Choosing moments to bound the energy of a seven-site cluster with 13 bonds in the Hubbard model

The seven sites have one orbital each, and the 13 bonds are 1–2–3–4, 1–3, 1–4, 1–5, 1–6, 1–7, 2–4, 2–5, 2–7, 3–5 and 3–6. The Hamiltonian is H = −t Σ hᵢⱼ + U Σ nᵢ↑nᵢ↓, where hᵢⱼ = Σσ (c†ᵢσ cⱼσ + h.c.) hops along a bond. Here t = 1 and U = 6, so energies are in units of t.

E₀ is the lowest energy of this finite lattice model with seven electrons. Which of eight families of constraints raise a lower bound on it most cheaply?

Bounds are rounded outwards (lower ones down, upper ones up). Unless stated otherwise, gaps and percentages come from the printed numbers.

The one-electron levels are −4.116, −0.618, −0.196, 0, 1.139, 1.618 and 2.173, so seven free electrons leave an open shell, with one in the orbital at 0, at a total of −9.86. With the interaction, the best determinant found gives E₀ ≤ −3.108, and a Lanczos vector of spin 1/2 over 1225 determinants gives E₀ ≤ −3.630. Their difference, 0.522, serves as the correlation energy.

A ground state chosen with total Sᶻ = ½ makes the matrix ⟨A†B⟩ positive semidefinite for A, B in any list of operators, and has ⟨A†(Σnᵢ − 7)⟩ = ⟨A†(Sᶻ − ½)⟩ = 0, so the least ⟨H⟩ under these conditions is a lower bound. The first list has 1, cᵢσ, nᵢ, nᵢ↑nᵢ↓, cᵢ↑cᵢ↓, the spins Sᵢ and their adjoints. Averaging over the four permutations of the sites that preserve H leaves 133 unknown moments, and the bound is −9.424. No state has the optimal moments found. They make site 1 empty, single and double with probabilities p₀ = 0.000, p₁ = 1.000 and p₂ = 0.000, for which Cauchy–Schwarz limits √(⟨h₁₂⟩² + ⟨h₁₃⟩² + ⟨h₁₄⟩² + ⟨h₁₅⟩² + ⟨h₁₆⟩² + ⟨h₁₇⟩²) to √(8p₁)(√p₀ + √p₂) = 0.00, yet they have √(0.495² + 0.495² + 0.112² + 0.112² + 1.254² + 1.254²) = 1.91.

At site 4 the equations of motion are
  [c₄↑, H] = −c₁↑ − c₂↑ − c₃↑ + 6n₄↓c₄↑,
  [n₄↓c₄↑, H] = 6n₄↓c₄↑ − (n₄↓c₁↑ − S⁻₄c₁↓ + c†₁↓c₄↑c₄↓) − (n₄↓c₂↑ − S⁻₄c₂↓ + c†₂↓c₄↑c₄↓) − (n₄↓c₃↑ − S⁻₄c₃↓ + c†₃↓c₄↑c₄↓).
They suggest some of these eight candidates, each taken together with adjoints, spin-rotated images and i ↔ j:
- Hubbard operators: nᵢ↓cᵢ↑ on the 7 sites
- bond hops: c†ᵢσ cⱼσ′ on the 13 bonds
- spin-dressed electrons: Sᶻᵢcⱼ↑ + S⁻ᵢcⱼ↓ on the 13 bonds
- pair-dressed holes: c†ⱼ↓cᵢ↑cᵢ↓ on the 13 bonds
- spin-3/2 operators: S⁺ᵢcⱼ↓ on the 13 bonds
- assisted hops: Σσ (nᵢ,−σ − ½)c†ᵢσ cⱼσ on the 13 bonds
- distant spin dressings: Sᶻᵢcₖ↑ + S⁻ᵢcₖ↓ on the 8 pairs i, k two bonds apart
- two-site density matrices: ρ ⪰ 0 on the 13 bonds

Each round tries every candidate left. The table gives the share of the remaining gap that it closes, and in brackets the moments that it adds. Of those that close at least 2% and a third of the round's largest share, the best per added moment is kept. A row ends when its family is kept. We stop after six rounds. Figures for sets whose bounds aren't printed use unrounded values.

candidate | round 1 | round 2 | round 3 | round 4 | round 5 | round 6
Hubbard operators | 77% (54)
bond hops | 77% (375) | 24% (353) | 13% (254) | 3% (222) | 7% (159)
spin-dressed electrons | <0.1% (335) | 71% (371)
pair-dressed holes | 37% (271) | 6% (337) | 19% (495) | 19% (593)
spin-3/2 operators | <0.1% (497) | 1% (538) | 28% (429) | 9% (429) | 9% (519) | 8% (489)
assisted hops | 55% (395) | 12% (357) | 0.4% (321) | 0.4% (295) | 0.4% (232) | 5% (429)
distant spin dressings | <0.1% (140) | 18% (164) | 54% (343)
two-site density matrices | 40% (34) | 8% (0) | 1% (0) | 0.1% (0) | 0.4% (0) | 0% (0)

round | added | moments | largest block | seconds for the kept set | E₀ ≥ | gap/correlation energy
1 | Hubbard operators | 187 | 11 | 0.05 | −4.937 | 250%
2 | spin-dressed electrons | 558 | 19 | 0.3 | −4.006 | 72%
3 | distant spin dressings | 901 | 25 | 1.0 | −3.804 | 33%
4 | pair-dressed holes | 1494 | 36 | 3.1 | −3.771 | 27%
5 | bond hops | 1653 | 36 | 4.2 | −3.761 | 25%
6 | spin-3/2 operators | 2142 | 47 | 29 | −3.751 | 23%

The spin-dressed electrons work together with the Hubbard operators: they raise the bound by under 0.001 in round 1, but by 0.931 in round 2. Once the Hubbard operators are in, the gain from bond hops falls from 4.486 to 0.319. Leaving one family out of the final set multiplies its gap by 4.6 (Hubbard operators), 5.0 (spin-dressed electrons), 1.57 (distant spin dressings), 1.29 (pair-dressed holes), 1.07 (bond hops) and 1.08 (spin-3/2 operators).

Here are some uncertified moments of the optima found, beside the symmetry-averaged trial state's. Spin correlations are left out where the energy needn't fix them yet.

moment | round 1 | round 2 | round 6 | trial state
⟨n₁⟩ | 0.981 | 1.015 | 1.026 | 1.036
⟨n₂⟩ | 0.994 | 1.001 | 1.007 | 1.012
⟨n₄⟩ | 1.004 | 0.985 | 0.972 | 0.963
⟨n₆⟩ | 1.012 | 1.006 | 1.009 | 1.007
⟨n₁↑n₁↓⟩ | 0.070 | 0.095 | 0.093 | 0.094
⟨n₂↑n₂↓⟩ | 0.067 | 0.083 | 0.081 | 0.081
⟨n₄↑n₄↓⟩ | 0.044 | 0.045 | 0.041 | 0.036
⟨n₆↑n₆↓⟩ | 0.050 | 0.062 | 0.064 | 0.061
⟨h₁₂⟩ | 0.429 | 0.246 | 0.193 | 0.143
⟨h₁₄⟩ | 0.455 | 0.375 | 0.336 | 0.367
⟨h₁₆⟩ | 0.686 | 0.763 | 0.747 | 0.699
⟨h₂₃⟩ | 0.427 | 0.341 | 0.228 | 0.179
⟨h₂₄⟩ | 0.576 | 0.582 | 0.585 | 0.577
⟨S₁·S₂⟩ | – | 0.093 | 0.123 | 0.151
⟨S₁·S₄⟩ | – | −0.231 | −0.168 | −0.217
⟨S₁·S₆⟩ | – | −0.349 | −0.345 | −0.343
⟨S₂·S₃⟩ | – | 0.041 | 0.104 | 0.135

The mean occupations per one-electron orbital, each rounded on its own, are:

level | round 1 | round 2 | round 6 | trial state
−4.116 | 1.950 | 1.824 | 1.813 | 1.798
−0.618 | 1.450 | 1.512 | 1.495 | 1.472
−0.196 | 1.218 | 1.270 | 1.268 | 1.223
0.000 | 1.121 | 1.136 | 1.014 | 1.000
1.139 | 0.634 | 0.670 | 0.692 | 0.749
1.618 | 0.392 | 0.377 | 0.458 | 0.511
2.173 | 0.235 | 0.210 | 0.260 | 0.247

With the multipliers checked in interval arithmetic, the families kept give −3.751 ≤ E₀ ≤ −3.630. For other values of U, here is the bracket with the first list and Hubbard operators, and the share of it that one more family closes.

U | −8 | −2 | 1 | 2 | 4 | 8 | 16
E₀ ≤ | −29.342 | −13.898 | −8.208 | −6.820 | −4.811 | −2.902 | −1.578
E₀ ≥ | −30.496 | −14.198 | −8.328 | −7.269 | −5.868 | −4.253 | −2.669
bond hops | 20% | 25% | 27% | 22% | 21% | 28% | 32%
spin-dressed electrons | 13% | 28% | 64% | 66% | 66% | 77% | 86%
pair-dressed holes | 31% | 40% | 24% | 16% | 8% | 5% | 4%
spin-3/2 operators | 9% | 7% | 8% | 3% | 1% | 0.5% | 1%
assisted hops | 4% | 0% | 0% | 0% | 4% | 21% | 43%
distant spin dressings | 6% | 23% | 43% | 36% | 24% | 14% | 7%
two-site density matrices | 10% | 3% | 0% | 1% | 4% | 12% | 21%